The curvature of the energy in N for the spin-1/2 XXZ model on a square with a triangular roof

The bonds ⟨ij⟩ are 1–2, 1–4, 1–5, 2–3, 2–5, 3–4. H = Σ J [Δ SᵢᶻSⱼᶻ − SᵢˣSⱼˣ − SᵢʸSⱼʸ], in the sector whose total Sᶻ is N below its maximum. With E(N) the lowest eigenvalue, is G = E(N + 1) + E(N − 1) − 2E(N) positive?
  N = 2; J = 4 on 1–5, 2–5 and 8 elsewhere; Δ = −2

Bounds are rounded outwards (lower ones down, upper ones up). Percentages come from the rounded numbers as printed.

Take N = 1. No off-diagonal element is positive, so by Perron–Frobenius some ground state is nonnegative and has every symmetry. Up to the site permutation (1 2)(3 4), the amplitudes (with their weights) are ψ₁ on ↓↑↑↑↑ (2), ψ₂ on ↑↑↓↑↑ (2), ψ₃ on ↑↑↑↑↓ (1). The weight w counts the configurations that share an amplitude. H is symmetric for the squared norm Σ wψ², and ⟨H⟩ = Σ wψ(Hψ)/Σ wψ². On the amplitudes, H acts as
  (Hψ)₁ = −4ψ₁ − 4ψ₂ − 2ψ₃
  (Hψ)₂ = −4ψ₁ − 8ψ₂
  (Hψ)₃ = −4ψ₁ − 12ψ₃
For any positive ψ, the lowest level is a weighted average of the entry-by-entry ratios Hψ/ψ, as the overlap of ψ with that nonnegative ground state shows. So the least ratio is a lower bound (Barta), while ⟨H⟩ is an upper bound. ψ = (13, 10, 40) gives Hψ = (−172, −132, −532), with ratios of about −13.23, −13.2, −13.3. The least gives E(1) ≥ −133/10 = −13.3, and ⟨H⟩ = (−4472 − 2640 − 21280)/(338 + 200 + 1600) ≤ −13.2797.

Take N = 2. The amplitudes (with their weights) are ψ₁ on ↓↓↑↑↑ (1), ψ₂ on ↓↑↓↑↑ (2), ψ₃ on ↓↑↑↓↑ (2), ψ₄ on ↓↑↑↑↓ (2), ψ₅ on ↑↑↓↓↑ (1), ψ₆ on ↑↑↓↑↓ (2). Now
  (Hψ)₁ = 4ψ₁ − 8ψ₂ − 4ψ₄
  (Hψ)₂ = −4ψ₁ + 16ψ₂ − 8ψ₃ − 4ψ₅ − 2ψ₆
  (Hψ)₃ = −8ψ₂ − 2ψ₆
  (Hψ)₄ = −2ψ₁ − 4ψ₄ − 4ψ₆
  (Hψ)₅ = −8ψ₂ − 4ψ₅
  (Hψ)₆ = −2ψ₂ − 2ψ₃ − 4ψ₄
ψ = (19, 16, 20, 27, 28, 21) gives Hψ = (−160, −134, −170, −230, −240, −180), with ratios of about −8.42, −8.375, −8.5, −8.52, −8.57, −8.57. The least gives E(2) ≥ −60/7 ≥ −8.5715, and ⟨H⟩ = (−3040 − 4288 − 6800 − 12420 − 6720 − 7560)/(361 + 512 + 800 + 1458 + 784 + 882) ≤ −8.5111.

Take N = 3. The amplitudes (with their weights) are ψ₁ on ↓↓↓↑↑ (2), ψ₂ on ↓↓↑↑↓ (1), ψ₃ on ↓↑↓↓↑ (2), ψ₄ on ↓↑↓↑↓ (2), ψ₅ on ↓↑↑↓↓ (2), ψ₆ on ↑↑↓↓↓ (1). Now
  (Hψ)₁ = −4ψ₃ − 2ψ₄ − 2ψ₅
  (Hψ)₂ = −4ψ₂ − 8ψ₄
  (Hψ)₃ = −4ψ₁ − 4ψ₃ − 2ψ₆
  (Hψ)₄ = −2ψ₁ − 4ψ₂ + 16ψ₄ − 8ψ₅ − 4ψ₆
  (Hψ)₅ = −2ψ₁ − 8ψ₄
  (Hψ)₆ = −4ψ₃ − 8ψ₄ + 4ψ₆
ψ = (21, 28, 27, 16, 20, 19) gives Hψ = (−180, −240, −230, −134, −170, −160), with ratios of about −8.57, −8.57, −8.52, −8.375, −8.5, −8.42. The least gives E(3) ≥ −60/7 ≥ −8.5715, and ⟨H⟩ = (−7560 − 6720 − 12420 − 4288 − 6800 − 3040)/(882 + 784 + 1458 + 512 + 800 + 361) ≤ −8.5111.

Hence G ≥ −8.5715 − 13.3 − 2·(−8.5111) = −4.8493 and G ≤ −8.5111 − 13.2797 − 2·(−8.5715) = −4.6478, a range of 4.2% of the uncertified numerical value −4.769. So G < 0, and N = 2 minimizes E − μN at no chemical potential μ.